Casimir bounds for spins 1/2 and 5/2 on a 7-site fragment of the face-centred cubic lattice

Sites 1, 2, 3, 7 have spin s = 5/2; sites 4, 5, 6 have spin s = 1/2. H = Σ J Sᵢ·Sⱼ over 12 bonds:
J = 2 on 1–4, 2–4, 2–5, 3–4, 3–6, 4–7, 5–7, 6–7
J = 1 on 1–2, 1–3, 2–7, 3–7
Bound E₀, the lowest of its 10,368 energies, by splitting H into solvable pieces.

Bounds are rounded outwards (lower ones down, upper ones up). Gaps, the slack and its shares come from the printed numbers.

If H is a sum of pieces, E₀ is at least the sum of their lowest eigenvalues. S(A) sums the spins on the sites A, so S(A)² = Σ s(s+1) + 2Σ Sᵢ·Sⱼ. Two such spins of sizes a and b, coupled to c (written a ⊗ b → c), have S(A)·S(B) = [c(c+1) − a(a+1) − b(b+1)]/2. Images are under (2 3)(5 6).

Minimizing each bond, E₀ ≥ −4×(5/2)×(5/2 + 1) − 8×2×(1/2)×(5/2 + 1) = −63. That would need S₇·S(2…6) = −2×8.75 − 3×1.75 = −22.75, below its minimum −18.75.

A star is a site with some of its neighbours. A linear program shares the couplings among stars:
  0.5 S₇·S(2…6) ≥ −0.5×(5/2)×(13/2 + 1) = −9.375
  0.5 S₂·S(1,4,5,7) ≥ −0.5×(5/2)×(6 + 1) = −8.75; likewise S₃·S(1,4,6,7)
  1.5 S₄·S(1,2,3,7) ≥ −1.5×(1/2)×(10 + 1) = −8.25
  0.5 S₁·S(2,3,4) ≥ −0.5×(5/2)×(11/2 + 1) = −8.125
  1.5 S₅·S(2,7) ≥ −1.5×(1/2)×(5 + 1) = −4.5; likewise S₆·S(3,7)
Pairs in several pieces get their full J: 2×0.5 = 1 on 1–2, 2–7; 1.5 + 0.5 = 2 on 1–4, 2–4, 2–5, 4–7, 5–7 (and pairs equivalent by symmetry). So E₀ ≥ −9.375 − 2×8.75 − 8.25 − 8.125 − 2×4.5 = −52.25. No weights do better: ⟨Sᵢ·Sⱼ⟩ = −7.5 on 1–2, 1–3; −1.25 on 1–4, 4–7; −1.5 on 2–4, 3–4; −1.375 on 2–5, 3–6; −7.125 on 2–7, 3–7; −1.625 on 5–7, 6–7 obeys all such inequalities at this energy. But it makes S(1,2,4)² = 18.25 + 2×(−7.5 − 1.25 − 1.5) = −2.25, below its minimum 0.75.

Adding triangles:
  0.5 S(1,2,4)² ≥ 0.5×(1/2)×(3/2) = 0.375; likewise S(1,3,4)²
  0.5 S(2,4,7)² ≥ 0.5×(1/2)×(3/2) = 0.375; likewise S(3,4,7)²
  2 S₅·S(2,7) ≥ −2×(1/2)×(5 + 1) = −6; likewise S₆·S(3,7)
Pairs in several pieces get their full J: 2×1 = 2 on 1–4, 2–4, 4–7 (and pairs equivalent by symmetry). Subtract the squares' s(s+1) terms, 4×8.75 + 2×0.75 = 36.5. So E₀ ≥ 2×0.375 + 2×0.375 − 2×6 − 36.5 = −47. Bicliques such as S(1,7)·S(2,3,4) gain nothing.

S(A)², S(B)² and S(A)·S(B) commute, so mixed pieces are solvable too, bonded or not:
  S(5,6)·S(1,2,3,7) + 0.25 S(1,2,3,7)² is least at 1 ⊗ 2 → 1: (−3) + 0.25×6 = −1.5
  2 S₄·S(1,2,3,7) + 0.25 S(1,2,3,7)² is least at 1/2 ⊗ 2 → 3/2: 2×(−1.5) + 0.25×6 = −1.5
  −S₁·S(5,6,7) + 0.5 S(5,6,7)² is least at 5/2 ⊗ 5/2 → 5: −6.25 + 0.5×8.75 = −1.875
  −S(2,5)·S(3,6) + 0.5 S(2,5)² + 0.5 S(3,6)² is least at 2 ⊗ 2 → 4: −4 + 0.5×6 + 0.5×6 = 2
Pairs in several pieces get their full J: 2×0.5 = 1 on 1–2, 2–7; 1 − 1 = 0 on 1–5, 2–6, 5–6; 2×0.5 − 1 = 0 on 1–7, 2–3; 2×1 = 2 on 2–5, 5–7. Subtract the squares' s(s+1) terms, 2×0.75 + 3.5×8.75 = 32.125. So E₀ ≥ −1.5 − 1.5 − 1.875 + 2 − 32.125 = −35.

Any state's mean energy bounds E₀ from above. A collinear state with 2, 3 down frustrates 1–4, 4–7, 5–7, 6–7 and gives −4×6.25 − 4×2.5 + 4×2.5 = −25. In a coupled state Sᵢ acts as gᵢS(A) (projection theorem), with g = 1 at first. Joining A to B adds the energy K times the product S(A)·S(B), where K = Σ J gᵢgⱼ over the bonds between them:
  Align S(2,3) to 5: g = 1/2.
  Align S(4,5,6) to 3/2: g = 1/3.
  S(4,5,6) with S₇, 3/2 ⊗ 5/2 → 2: product (6 − 3.75 − 8.75)/2 = −3.25, K = 3×2×(1/3) = 2, energy −6.5; g scales by (3.75 − 3.25)/6 = 1/12 and 11/12.
  S₁ with S(4,5,6,7), 5/2 ⊗ 2 → 9/2: product (24.75 − 8.75 − 6)/2 = 5, K = 2×(1/36) = 1/18, energy 5/18; g scales by (8.75 + 5)/24.75 = 5/9 and 4/9.
  S(1,4,5,6,7) with S(2,3), 9/2 ⊗ 5 → 1/2: product (0.75 − 24.75 − 30)/2 = −27, K = 2×1×(1/2)×(5/9) + 4×2×(1/81)×(1/2) + 2×1×(11/27)×(1/2) = 82/81, energy −82/3.
So E₀ ≤ −6.5 + 5/18 − 82/3 = −302/9, with S = 1/2.

method | certified E₀ | relative gap to −34.117
12 bonds | ≥ −63.000 | 85%
+ 65 stars | ≥ −52.250 | 53%
+ 6 triangles | ≥ −47.000 | 38%
+ 9 bicliques | ≥ −47.000 | 38%
4 pieces as above | ≥ −35.000 | 2.6%
best mixed pieces found (0.1 s) | ≥ −34.771 | 1.9%
SDP, ⟨O†O⟩ ≥ 0 for O linear in the spins (13 moments, <0.1 s) | ≥ −42.449 | 24%
SDP, O quadratic (107 moments, <0.1 s) | ≥ −34.409 | 0.86%
collinear | ≤ −25.000 | 27%
coupled | ≤ −33.555 | 1.6%
diagonalization (blocks ≤ 186, <0.1 s) | −34.118 to −34.117 | 0

Uncertified ⟨Sᵢ·Sⱼ⟩, averaged over images, in the ground state (coupled state in brackets): −7.30 (−7.50) on 1–2, 0.07 (0.14) on 1–4, −0.44 (−0.17) on 2–4, −0.67 (−0.17) on 2–5, −5.78 (−5.50) on 2–7, −0.67 (−1.08) on 4–7, −0.59 (−1.08) on 5–7. The last split's slack, −34.117 + 35 = 0.883, divides among its pieces by how far their means in that state (from unrounded correlations) exceed their minima:
piece | mean | minimum | share with images
−S(2,5)·S(3,6) + 0.5 S(2,5)² + 0.5 S(3,6)² | 2.67 | 2 | 76%
−S₁·S(5,6,7) + 0.5 S(5,6,7)² | −1.737 | −1.875 | 16%
S(5,6)·S(1,2,3,7) + 0.25 S(1,2,3,7)² | −1.430 | −1.5 | 8%
2 S₄·S(1,2,3,7) + 0.25 S(1,2,3,7)² | −1.4963 | −1.5 | <0.5%

Diagonalization finds S = 1/2 for the ground state. It puts other total spins, led by 3/2, above −33.177, so at least 0.94 higher.